The mixture A₄B in a two-dimensional trap, with Coulomb forces

Four bosons A of mass 1 and one particle B of mass 2 move in ℝ², each with p²/2m + ½mx² (ħ = ω = 1). A pair at distance r has V = 1/r for AA and V = 1/r for AB. E is the ground-state energy.

Bounds, including those on the pairs' levels, are rounded outwards (lower ones down, upper ones up). The gap and its percentage come from the printed numbers.

The total mass is 4 + 2 = 6. Post's identity makes H − 1 a sum of pair terms ½wp² + ½kr² + V, with k = mm′/6 and w = (m + m′)²/(6mm′). Bazley's projection certifies their levels.
pair | number | k | w | √(wk) | first order | level ≥
AA | 6 | 1/6 | 2/3 | 0.3333 | 0.3333 + 1.2533 | 1.1059
AB | 4 | 1/3 | 3/4 | 0.5000 | 0.5000 + 1.4472 | 1.4572
So E ≥ 1 + 6 × 1.1059 + 4 × 1.4572 = 13.4642.

The internal kinetic energy of A₄ can be reshared, since any normalized mix of pᵢ − P/N, pⱼ − P′/N′ and two species' relative momentum is conjugate to r, with P and P′ their total momenta. A share s from N bosons of total mass M gives like pairs w = 4s/M, and n unlike pairs √w = Σ√(s(N − 1)²/Mn) + √((M + M′)²/6MM′n). A gives 0.67 (was 2/3) to AA and 0.33 (was 1/3) to AB (0.28 s to optimize).
pair | w, rounded down | √(wk) | first order | level ≥
AA | 0.67 × 1 ≥ 0.67000 | 0.3342 | 0.3342 + 1.2518 | 1.1066
AB | [√(0.33 × 9/16) + √(3/16)]² ≥ 0.74624 | 0.4987 | 0.4987 + 1.4490 | 1.4562
Now E ≥ 1 + 6 × 1.1066 + 4 × 1.4562 = 13.4644.

From above take exp(−½Σar²), with a = 0.057 for AA and 0.15 for AB. A pair has ⟨r²⟩ = R and ⟨1/r⟩ = √(π/R), where R is its resistance in a network of conductances a. Modes within A have stiffness 4 × 0.057 + 1 × 0.15 = 0.378. Energies are rounded up.
pair | R | (1/2)a(1/m + 1/m′) | (1/2)kR | ⟨V⟩ | all such pairs
AA | 2/0.378 ≈ 5.291 | 0.0570 | 0.4410 | 0.7706 | 7.6116
AB | (3/4)/0.378 + 1/0.6000 ≈ 3.651 | 0.1125 | 0.6085 | 0.9277 | 6.5948
With the centre of mass, E ≤ 15.2064.

So 13.4644 ≤ E ≤ 15.2064. The gap 1.7420 is 21% of the trial state's Σ|⟨V⟩| = 8.33, and resharing gained little. Gaussians of the unrounded widths overshoot the reshared levels by totals of 1.0099 for AA and 0.7288 for AB, leaving 0.0033 for the trial state's extra kinetic energy and rounding.

Scaling every V gives:
V for AB | A's share to AB | Post | reshared | upper
0.2/r | 0.35 | 7.324 | 7.325 | 7.471
4/r | 0.33 | 27.393 | 27.393 | 34.994